Blume–Emery–Griffiths model on the NbO net, with J₁, J₂, J₃, J₄, K₁ and D

The infinite NbO net consists of the integer points (x, y, z) with one or two odd coordinates, with metric R² = x² + y² + z². Each site has a spin S = 0 or ±1, and H = Σ J SᵢSⱼ + Σ K Sᵢ²Sⱼ² + Σ D Sᵢ², counting each pair once, with couplings labelled by symmetry class.

class | R² | example | pairs per site
1 | 1 | (1,0,0) to (1,1,0) | 2
2 | 2 | (1,0,0) to (0,1,0) | 4
3 | 3 | (1,1,0) to (0,0,1) | 4
4 | 4 | (0,1,0) to (2,1,0), a site at its midpoint | 2

Bound the ground-state energy per site, E₀, for (J₁, J₂, J₃, J₄, K₁, D) = (6, −1, −4, 6, 6, 10), (5, 3, −1, 3, −1, −1), (−20, −2, 3, 12, 8, 16) and (6, 4, 4, 3, 3, 1).

With spatial averages Q = ⟨S²⟩, C = ⟨SᵢSⱼ⟩ and X = ⟨Sᵢ²Sⱼ²⟩, the energy per site is E = 2J₁C₁ + 4J₂C₂ + 4J₃C₃ + 2J₄C₄ + 2K₁X₁ + DQ. An inequality that holds in every state of a small cluster can be averaged over all the cluster's symmetry images. That makes it a linear constraint on these moments in any configuration, periodic or not. Below, a, b, c, … are the values on a cluster's sites, in order, and brackets give the classes of their pairs. Each step adds a constraint that the last optimum violates, and minimizes E again. The steps were picked from a wider search, with the final certificate known.

For (6, −1, −4, 6, 6, 10), E = 10Q + 12C₁ − 4C₂ − 16C₃ + 12C₄ + 12X₁. Term by term, E ≥ −44 at the moments (Q, C₁, C₂, C₃, C₄, X₁) = (0, −1, 1, 1, −1, 0).
On the pair a (1,1,0), b (0,0,1) [in class 3], the integer N = a−b has ⟨N⟩ = 0 and ⟨N²⟩ = 2Q − 2C₃, so N(N−1) ≥ 0 gives L₁ = Q − C₃ ≥ 0. It was −1 at the last optimum; now linear programming gives E ≥ −34 at (1, −1, 1, 1, −1, 0).
On (1,0,0), (1,1,0) [in class 1], ab + a²b² ≥ 0 in all 3² states, so L₂ = C₁ + X₁ ≥ 0. It was −1; now E ≥ −22 at (1, −1, 1, 1, −1, 1).
On the triangle a (0,1,0), b (2,1,0), c (1,0,1) [ac, bc in class 3; ab in 4], (2c−a−b)(2c−a−b−1) ≥ 0 gives L₃ = 3Q − 4C₃ + C₄ ≥ 0. It was −2; now E ≥ −14 at (1, −1, 1, 1/2, −1, 1).
On (1,0,0), (0,1,0), (2,1,0) [ab, ac in 2; bc in 4], (2a−b−c)(2a−b−c−1) ≥ 0 gives L₄ = 3Q − 4C₂ + C₄ ≥ 0. It was −2; now E ≥ −12 at (1, −1, 1/2, 1/2, −1, 1).
On (0,1,0), (1,1,0), (2,1,0) [ab, bc in 1; ac in 4], a² + c² + ab + 2ac + bc ≥ 0 in all 3³ states, so L₅ = Q + C₁ + C₄ ≥ 0. It was −1, but (1, 0, 1/2, 1/2, −1, 0) still reaches −12.
On the sites of L₂, −a² − b² + a²b² ≥ −1 in all 3² states, so L₆ = 1 − 2Q + X₁ ≥ 0. It was −1; now E ≥ −6 at (1/2, 0, 1/4, 1/4, −1/2, 0).
On the tetrahedron a (1,−1,0), b (1,1,0), c (0,0,1), d (2,0,1) [ac, ad, bc, bd in 3; ab, cd in 4], N = a+b−c−d has ⟨N⟩ = 0 and ⟨N²⟩ = 4Q − 8C₃ + 4C₄, so N(N−1) ≥ 0 gives L₇ = Q − 2C₃ + C₄ ≥ 0. It was −1/2; now E ≥ −2 at (1/2, 0, 1/4, 0, −1/2, 0).
On the square a (1,0,0), b (0,1,0), c (2,1,0), d (1,2,0) [ab, ac, bd, cd in 2; ad, bc in 4], N = a−b−c+d has ⟨N⟩ = 0 and ⟨N²⟩ = 4Q − 8C₂ + 4C₄, so N(N−1) ≥ 0 gives L₈ = Q − 2C₂ + C₄ ≥ 0. It was −1/2; now E ≥ −1 at (1/2, 0, 0, 0, −1/2, 0).
The certificate is E + 1 = 10L₂ + 2L₅ + L₆ + 8L₇ + 2L₈ + X₁, in which no term is negative. From above, a search of periodic cells suggests S = −1 where x + y − z ≡ 0 mod 4; S = +1 for 2; otherwise S = 0 (12-site cell). Per cell SᵢSⱼ sums to 0 over 24, 0 over 48, 0 over 48 and −12 over 24 pairs, which matches the optimum, so E₀ = −1.
Relative to the ordering energy (a uniformly random configuration’s energy minus this one’s), 12 + 1 = 13, the gap went 331%, 254%, 162%, 100%, 85%, 85%, 38%, 7.7%, 0, and dropping one constraint reopens it to 77% (L₂), 7.7% (L₅), 7.7% (L₆), 31% (L₇) or 7.7% (L₈). For general couplings the multipliers are 2J₁ − 2J₂ − 2J₃ − 2J₄ on L₂, 2J₂ + 2J₃ + 2J₄ on L₅, (2J₄ − D)/2 on L₆, −2J₃ on L₇, −2J₂ on L₈ and (4J₂ + 4J₃ + 2J₄ + 4K₁ + D − 4J₁)/2 on X₁. Varying J₄ alone, the proof holds for 5 ≤ J₄ ≤ 11. Below 5 the structure is beaten by S = 0 everywhere, with moments (0, 0, 0, 0, 0, 0).

For (5, 3, −1, 3, −1, −1), E = −Q + 10C₁ + 12C₂ − 4C₃ + 6C₄ − 2X₁. With L₁ to L₈, E ≥ −27 at (1, −1, −1, 1/2, 0, 1).
On the sites of L₄, ab + ac + bc ≥ −1 in all 3³ states, so L₉ = 1 + 2C₂ + C₄ ≥ 0. It was −1; now E ≥ −23 at (1, −1, −1, 1, 1, 1).
On (1,0,0), (0,1,0), (1,1,0) [ac, bc in 1; ab in 2], a² + b² + 2c² + 2ab + 2ac + 2bc − a²c² − b²c² ≥ 0 in all 3³ states, so L₁₀ = 2Q + 2C₁ + C₂ − X₁ ≥ 0. It was −2; now E ≥ −69/5 at (1, −2/5, −1/5, 1/5, −3/5, 1).
On the sites of L₅, a² + 2b² + c² + 2ab + 2ac + 2bc − a²b² − b²c² ≥ 0 in all 3³ states, so L₁₁ = 2Q + 2C₁ + C₄ − X₁ ≥ 0. It was −2/5; now E ≥ −41/3 at (1, −1/3, −1/3, 1/3, −1/3, 1).
On the centred square a (1,0,0), b (0,1,0), c (1,1,0), d (2,1,0), e (1,2,0), add these lines, whose means follow the arrows:
  4c² + a² + b² + d² + e² → 8Q
  2(ac + bc + cd + ce) → 8C₁
  2(ab + ad + be + de) → 8C₂
  2(ae + bd) → 4C₄
  −(a²c² + b²c² + c²d² + c²e²) → −4X₁
Over 3⁵ states the least sum is 0, so L₁₂ = 2Q + 2C₁ + 2C₂ + C₄ − X₁ ≥ 0. It was −2/3; now E ≥ −13 at (1, 0, −1, 1, 1, 1).
On (1,0,0), (0,1,0), (0,0,1) [all pairs in class 2], ab + ac + bc ≥ −1 in all 3³ states, so L₁₃ = 1 + 3C₂ ≥ 0. It was −2; now E ≥ −11 at (1, −1/3, −1/3, 2/3, 1/3, 1).
The certificate is E + 11 = 3L₆ + 2L₇ + L₁₀ + 4L₁₂ + L₁₃ + 7(1 − Q). Take S = −1 at (0,1,0), (1,1,0), (0,0,1); otherwise S = +1, with periods (1,1,1), (1,−1,1), (2,0,−2) (6-site cell). Per cell SᵢSⱼ sums to −4 over 12, −8 over 24, 16 over 24 and 4 over 12 pairs, which matches the optimum, so E₀ = −11.
Relative to the ordering energy, −14/9 + 11 = 85/9, the gap went 169%, 127%, 30%, 28%, 21%, 0, and dropping one constraint reopens it to 14% (L₆), 7.1% (L₇), 7.1% (L₁₀), 28% (L₁₂) or 21% (L₁₃). As C₁ = −1/3 + (1/2)L₆ + (1/2)L₁₀ − (1/6)L₁₃, any configuration within ε of E₀ has −1/3 − (1/6)ε ≤ C₁ ≤ −1/3 + (1/2)ε.

For (−20, −2, 3, 12, 8, 16), E = 16Q − 40C₁ − 8C₂ + 12C₃ + 24C₄ + 16X₁. With L₁ to L₁₃, E ≥ −62 at (0, 1, −1/4, −1, −1/2, 0).
On the sites of L₂, (a−b)(a−b−1) ≥ 0 gives L₁₄ = Q − C₁ ≥ 0. It was −1; now E ≥ −44 at (1, 1, 0, −1, −1, 1).
On the sites of L₅, a² + c² − ab + 2ac − bc ≥ 0 in all 3³ states, so L₁₅ = Q − C₁ + C₄ ≥ 0. It was −1; now E ≥ −26 at (1/2, 1/2, 1/4, −1, 0, 0).
On the sites of L₂, −ab + a²b² ≥ 0 in all 3² states, so L₁₆ = −C₁ + X₁ ≥ 0. It was −1/2; now E ≥ −24 at (1, 1, 1/2, −1, 0, 1).
On the sites of L₅, a² + 2b² + c² − 2ab + 2ac − 2bc − a²b² − b²c² ≥ 0 in all 3³ states, so L₁₇ = 2Q − 2C₁ + C₄ − X₁ ≥ 0. It was −1; now E ≥ −56/3 at (2/3, 1/3, 1/6, −1, −1/3, 1/3).
On a (1,−1,0), b (1,0,0), c (1,1,0), d (0,0,1) [ab, bc in 1; bd in 2; ad, cd in 3; ac in 4], a² + b² + c² − 2ab + 2ac + ad − 2bc − bd + cd ≥ 0 in all 3⁴ states, so L₁₈ = 3Q − 4C₁ − C₂ + 2C₃ + 2C₄ ≥ 0. It was −13/6; now E ≥ −7 at (1/2, 0, 0, −1/4, −1/2, 0).
On a (1,0,−1), b (1,0,0), c (0,1,0), d (1,1,0), e (2,1,0), f (1,0,1), add:
  2(a² + c² + e² + f²) + b² + d² → 10Q
  2bd − 3(ab + bf + cd + de) → −10C₁
  −3(ad + bc + be + df) → −12C₂
  4(ac + ae + cf + ef) → 16C₃
  4(af + ce) → 8C₄
Over 3⁶ states the least sum is 0, so L₁₉ = 5Q − 5C₁ − 6C₂ + 8C₃ + 4C₄ ≥ 0. It was −3/2; now E ≥ −17/3 at (2/3, 1/3, 1/6, 1/12, −1/3, 1/3).
The certificate is E + 17/3 = (17/3)L₆ + (47/3)L₁₅ + (32/3)L₁₆ + (1/3)L₁₇ + 2L₁₈ + L₁₉. Take S = −1 where x + y + z ≡ 0, 1 mod 6; S = +1 for 3, 4; otherwise S = 0 (18-site cell). Per cell SᵢSⱼ sums to 12 over 36, 12 over 72, 6 over 72 and −12 over 36 pairs, which matches the optimum, so E₀ = −17/3.
Relative to the ordering energy, 160/9 + 17/3 = 211/9, the gap went 240%, 164%, 87%, 78%, 55%, 5.7%, 0, and dropping one constraint reopens it to 16% (L₆), 13% (L₁₅), 14% (L₁₆), 2.1% (L₁₈) or 5.7% (L₁₉). Dropping just L₁₇ costs nothing. For general couplings the multipliers are (2J₄ − 2J₁ − 2J₂ − J₃ − 2K₁ − 2D)/3 on L₆, (4J₁ − 2J₂ − 7J₃ + 8J₄ + 4K₁ + D)/3 on L₁₅, (4K₁ + D − 2J₁ − 20J₂ − 16J₃ − 4J₄)/3 on L₁₆, (−4J₁ − 22J₂ − 17J₃ − 2J₄ − 4K₁ − D)/3 on L₁₇, 8J₂ + 6J₃ on L₁₈ and −2J₂ − J₃ on L₁₉. Varying J₃ alone, the proof holds for 8/3 ≤ J₃ ≤ 52/17.

For (6, 4, 4, 3, 3, 1), E = Q + 12C₁ + 16C₂ + 16C₃ + 6C₄ + 6X₁. With L₁ to L₁₉, E ≥ −645/31 at (61/93, −29/93, −1/3, −1, 9/31, 29/93).
On the sites of L₁, a² + b² + 2ab ≥ 0 in all 3² states, so L₂₀ = Q + C₃ ≥ 0. It was −32/93; now E ≥ −49/3 at (1, −1/3, −1/3, −1, 1/3, 1).
On a (1,−1,0), b (1,0,0), c (1,1,0), d (0,0,1), e (2,0,1), add:
  a² + c² + d² + e² → 4Q
  ab + bc → 2C₁
  bd + be → 2C₂
  2(ad + ae + cd + ce) → 8C₃
  2(ac + de) → 4C₄
Over 3⁵ states the least sum is 0, so L₂₁ = 2Q + C₁ + C₂ + 4C₃ + 2C₄ ≥ 0. It was −2; now E ≥ −34/3 at (2/3, −1/3, −1/3, −2/3, 1, 1/3).
On the octahedron a (1,0,0), b (0,1,0), c (1,1,0), d (0,0,1), e (1,0,1), f (0,1,1), add:
  a² + b² + c² + d² + e² + f² → 6Q
  2(ac + ae + bc + bf + de + df) → 12C₁
  2(ab + ad + bd + ce + cf + ef) → 12C₂
  2(af + be + cd) → 6C₃
Over 3⁶ states the least sum is 0, so L₂₂ = Q + 2C₁ + 2C₂ + C₃ ≥ 0. It was −4/3; now E ≥ −143/24 at (13/24, 1/12, −1/3, −1/24, −1/3, 1/12).
On a (1,−1,0), b (1,0,0), c (0,1,0), d (1,1,0), e (0,0,1), f (1,0,1), g (2,0,1), add:
  2(a² + d² + e² + g²) − 4(b² + f²) → 0
  2(ef + fg) − bf → 3C₁
  4(af + be + df) + 2(bc + bg + ce) → 18C₂
  6(ae + ag + de + dg) → 24C₃
  8ad + 6eg → 14C₄
  3b²f² + 2(a²b² + b²d² + e²f² + f²g²) → 11X₁
Over 3⁷ states the least sum is −8, so L₂₃ = 8 + 3C₁ + 18C₂ + 24C₃ + 14C₄ + 11X₁ ≥ 0. It was −5/2; now E ≥ −16/3 at (2/3, 1/3, −1/3, −2/3, 2/3, 1/3).
The certificate is E + 16/3 = (13/4)L₆ + (1/12)L₁₃ + (5/4)L₂₁ + 5L₂₂ + (1/4)L₂₃. Take S = −1 at (0,0,1), (1,0,1); S = +1 at (0,1,0), (1,1,0); otherwise S = 0, with periods (2,0,0), (0,2,0), (0,0,2) (6-site cell). Per cell SᵢSⱼ sums to 4 over 12, −8 over 24, −16 over 24 and 8 over 12 pairs, which matches the optimum, so E₀ = −16/3.
Relative to the ordering energy, 10/3 + 16/3 = 26/3, the gap went 179%, 127%, 69%, 7.2%, 0, and dropping one constraint reopens it to 33% (L₆), 0.77% (L₁₃), 17% (L₂₁), 69% (L₂₂) or 7.2% (L₂₃). The simpler choice of S = 0 everywhere has moments (0, 0, 0, 0, 0, 0), so the certificate's nonzero terms are L₆ = 1, L₁₃ = 1 and L₂₃ = 8, and it lies (13/4)·1 + (1/12)·1 + (1/4)·8 = 16/3 above the lower bound.

The searches whose results were kept took 0.7 s.